Three-photon Rabi model with a Kerr term: can a converged truncation be trusted?

A doublet (σz = ±1, σ₊ = σ₋† = |↑⟩⟨↓|) couples to an untruncated oscillator a. In units of a's quantum,
H = a†a + σz + 0.0005a†²a² + 0.02(a³ + a†³)(σ₊ + σ₋).
Among the states that H connects to |0,↓⟩ (no quanta), the lowest level seems to settle when a few are kept. Is that plateau the sector's ground energy?

Bounds are rounded outwards (lower ones down, upper ones up). Gaps and percentages come from the printed numbers, and the percentage for the plateau is rounded up.

a³σ₊ annihilates |0,↓⟩, and a†³σ₊ and a†³σ₋ alternately generate |0,↓⟩, |3,↑⟩, |6,↓⟩, |9,↑⟩, |12,↓⟩, …. In this chain d(n) = ⟨n|H|n⟩ and β(n) = ⟨n−1|H|n⟩², counting sites from 0.
|6j,↓⟩: d(2j) = 6j − 1 + 0.0005(6j)(6j−1) = 0.018j² + 5.997j − 1, β(2j) = 0.0004(6j)(6j−1)(6j−2).
|6j+3,↑⟩: d(2j+1) = (6j+3) + 1 + 0.0005(6j+3)(6j+2) = 0.018j² + 6.015j + 4.003, β(2j+1) = 0.0004(6j+3)(6j+2)(6j+1).
Thus d = −1, 4.003, 5.015, 10.036, 11.066, 16.105, 17.153, 22.21, … and β = 0, 0.0024, 0.048, 0.2016, 0.528, 1.092, 1.9584, 3.192, ….

Cut after sites 1, 2, 3, 4, 6 and 8, the chain gives the upper bounds −1.00047966, −1.00048043, −1.00048043, −1.00048043, −1.00048043 and −1.00048043.

Further along, a flat wave of alternating sign has about this energy:
n | (d(n) + d(n+1))/2 | β(n+1) | β(n+2) | mean d minus both √β
2 | 7.5255 | 0.2016 | 0.528 | 6.35
4 | 13.5855 | 1.092 | 1.9584 | 11.1
10 | 31.9815 | 13.0944 | 17.136 | 24.2
20 | 63.3615 | 95.3064 | 109.824 | 43.1
40 | 128.8215 | 726.2904 | 781.2 | 73.9
100 | 346.8015 | 11017.3224 | 11348.928 | 135
200 | 782.1015 | 87266.6424 | 88577.808 | 189
400 | 1922.7015 | 694661.2824 | 699875.568 | 253

For any weight q > 0, a link can lower the energy by at most qψ(n)² + (β/q)ψ(n−1)², by a completed square. So H ≥ diag R, with R(n) = d(n) − q(n) − β(n+1)/q(n+1) and q(0) = 0. The weights q(2j) = 0.0005(6j)(6j−1) and q(2j+1) = 0.0005(6j+3)(6j+2) give
R(2j) = 0.018j² + 5.997j − 1 − 0.0005(6j)(6j−1) − 0.8(6j+1) = 1.2j − 1.8,
R(2j+1) = 0.018j² + 6.015j + 4.003 − 0.0005(6j+3)(6j+2) − 0.8(6j+4) = 1.2j + 0.8.
So the lowest energy is E ≥ R(0) = −1.8.

Now keep up to 5 sites exact. Beyond site 4, R(n) ≥ R(6) = 1.8 ≥ x = −1.0005, so there the pivots of H − x, eliminated inwards by p(n) = d(n) − x − β(n+1)/p(n+1), are at least q(n). From q(5) = 0.105, rounding down:
p(4): 12.0665 − 1.092/0.105 → 1.6665
p(3): 11.0365 − 0.528/1.6665 → 10.71966
p(2): 6.0155 − 0.2016/10.71966 → 5.99669
p(1): 5.0035 − 0.048/5.99669 → 4.99549
p(0): 0.0005 − 0.0024/4.99549 → 0.00001
All are positive, so E ≥ −1.0005. Each row below is a separate certificate, whose pivots keep more digits than the worked ones. With S = d(0) − E ≈ 4.80e-4:
last site kept | lower (pivots) | upper (chain cut there) | gap/S | time
1 | −1.00134 | −1.00047 | 1.8 | 6 ms
2 | −1.000492 | −1.000480 | 0.025 | 6 ms
3 | −1.0004804409 | −1.0004804346 | 1.3e-5 | 5 ms
4 | −1.0004804347 | −1.0004804346 | 2.1e-7 | 5 ms

So the plateau is the lowest level, to within 0.0010% of S. The last trial state peaks on site 0, |0,↓⟩, with ⟨a†a⟩ ≈ 2.89e-4 and ⟨σz⟩ ≈ −1.000 (uncertified). The first bound is short by 166567% of S.